12 repelling beads joined by 22 springs into a wheel with 11 spokes

Classical beads a to l move in three dimensions. Each of the springs ab, ac, al, bc, bd, be, bf, bg, bh, bi, bj, bk, bl, cd, de, ef, fg, gh, hi, ij, jk, kl has the energy r²/2, and each of the 66 pairs of beads adds 1/r², r being their distance. Springs can cross. Enclose the lowest energy E₀.

Bounds are rounded outwards (lower ones down, upper ones up), the best c down, and energies in other dimensions up. Unless stated otherwise, gaps come from the printed bounds, and shares of the gap are rounded so that they add up.

For any w > 0, 1/r² ≥ m(w) − wr²/2 with m = √(2w), and equality at w = 2/r⁴. Giving each pair a weight w leaves Σ m(w) plus a quadratic form in the positions, with the matrix Ω = L − L(w), where L is the springs' graph Laplacian and L(w) that of the weights. So Ω ⪰ 0 proves E₀ ≥ Σ m(w).

Equal weights. The degrees are 3, 11, 3, 3, 3, 3, 3, 3, 3, 3, 3, 3, and det(λ − L) = λ(λ − 12)(λ⁵ − 16λ⁴ + 98λ³ − 285λ² + 390λ − 199)². Its lowest nonzero root, 1.3175, must cover the eigenvalue 12w of L(w), so w = 0.1097 (rounded down) and E₀ ≥ 30.91.

Paths. There are 22, 44 pairs at graph distances D = 1, 2. Try w = c/D⁴. By Cauchy–Schwarz a pair's r² is at most D times the sum of r² along a shortest path, so it loads each spring there by c/D³, shared equally among such paths. The loads, divided by c, are
ab bc bd be bf bg bh bi bj bk bl: 1 + 7/8 = 1.875
ac al cd de ef fg gh hi ij jk kl: 1 + 1/8 = 1.125
Loads up to 1 keep Ω ⪰ 0, so c ≈ 0.5333. The unrounded c gives m ≈ 1.0328, 0.2582 and E₀ ≥ 34.08. Testing Ω directly allows c = 0.6636, for 38.01.

Free weights. E is convex in the Gram matrix of the beads, so its minimum in 11 dimensions is easy to find, and its unrounded distances give the best w, here rounded down.
pairs | D | r | w | m | r in 3D
ab bc bd be bf bg bh bi bj bk bl | 1 | 1.500 | 0.395 | 0.8888 | 1.52–1.53
ac al cd de ef fg gh hi ij jk kl | 1 | 1.199 | 0.967 | 1.3907 | 1.18
ad ak ce cl df eg fh gi hj ik jl | 2 | 2.109 | 0.101 | 0.4494 | 1.95–2.16
ae aj cf ck dg dl eh fi gj hk il | 2 | 2.555 | 0.0469 | 0.3063 | 2.19–2.76
af ai cg cj dh dk ei el fj gk hl | 2 | 2.564 | 0.0462 | 0.3040 | 2.16–2.99
ag ah ch ci di dj ej ek fk fl gl | 2 | 2.399 | 0.0603 | 0.3473 | 2.11–3.05
Ω has the diagonal 0.162, 6.655, 0.162, 0.162, 0.162, 0.162, 0.162, 0.162, 0.162, 0.162, 0.162, 0.162, and exact elimination finds only the positive pivots 0.162, 4.40, 0.03, 0.02, 0.01, 0.01, 0.01, 0.01, 0.01, 0.003, 0.003. So E₀ ≥ 40.55. Weights of 14 digits (0.01 s) give 40.56, and with the best of 150 descents in 3D,
40.56 ≤ E₀ ≤ 40.94.

Relative to the upper bound, the gap is 24% with equal weights, 17% with paths, 7.2% with the best c and 0.93% with free weights. The relaxed optimum spans 4 dimensions (numerically), with Σx² = 7.70, 7.70, 4.67, 4.67 along its principal axes. The trial has Σx² = 9.54, 9.54, 6.55. Of the gap, from unrounded values, 2.0% is the quadratic form Ω, and the tangents lose 98.0%, led by the rows of ag (48.5%), af (24.6%) and ae (14.3%). The best energies found in 1D (82.16) and in 2D (43.50) obey the same bound.